Slicing a valley into transverse oscillators

A particle in two dimensions has H = −∇² + V with V = (3x² + 2)²(y − x/2)² (ħ²/2m = 1). E₀ is its lowest energy. Bound E₀ from below by solving for y at fixed x, and from above by a trial state.

Bounds are rounded outwards (lower ones down, upper ones up). Gaps and percentages come from the rounded numbers as printed.

At fixed x the y oscillator has energy at least 3x² + 2. So E₀ is at least the lowest level of a particle on the line, for which now V = 3x² + 2. That confines, though the valley's floor is flat. Its ground state is even, so work on x > 0. For real W(x), integrating ‖ψ′ + Wψ‖² by parts gives H = A†A + U, with A = d/dx + W and U = V + W′ − W² (W(0) = 0 leaves no boundary term). As A†A ≥ 0, E₀ ≥ inf U, and a number lies under U if the difference can be written with no negative term.

With W = ax, U = (3 − a²)x² + a + 2, and inf U is largest near a = 1.73. For W = 17x/10,
  W′ = 17/10 and W² = 289x²/100
  U = 11x²/100 + 37/10
  U − 37/10 = 11x²/100 ≥ 0
so E₀ ≥ 37/10 = 3.7.

Upper bound, in the plane. Under ψ², let x and y − κx/2 be independent Gaussians with variances α and β, and means 0. The Gaussian has ⟨H⟩ = 1/(4α) + 1/(4β) + κ²/(16β) + β(27α² + 12α + 4) + (1 − κ)²(135α³/4 + 9α² + α), and α = 1/5, β = 1/5 and κ = 4/5 give E₀ ≤ 5/4 + 5/4 + 1/5 + 187/125 + 83/2500 = 10573/2500 < 4.23.

So 3.70 ≤ E₀ ≤ 4.23, a gap of 13% of the zero-point energy. Numerically (uncertified) E₀ ≈ 4.065. On the same scale the lower bound misses it by 9.0%, and the upper by 4.1%. The problem on the line has its level near 3.732, so slicing causes 91% of the best lower bound's miss.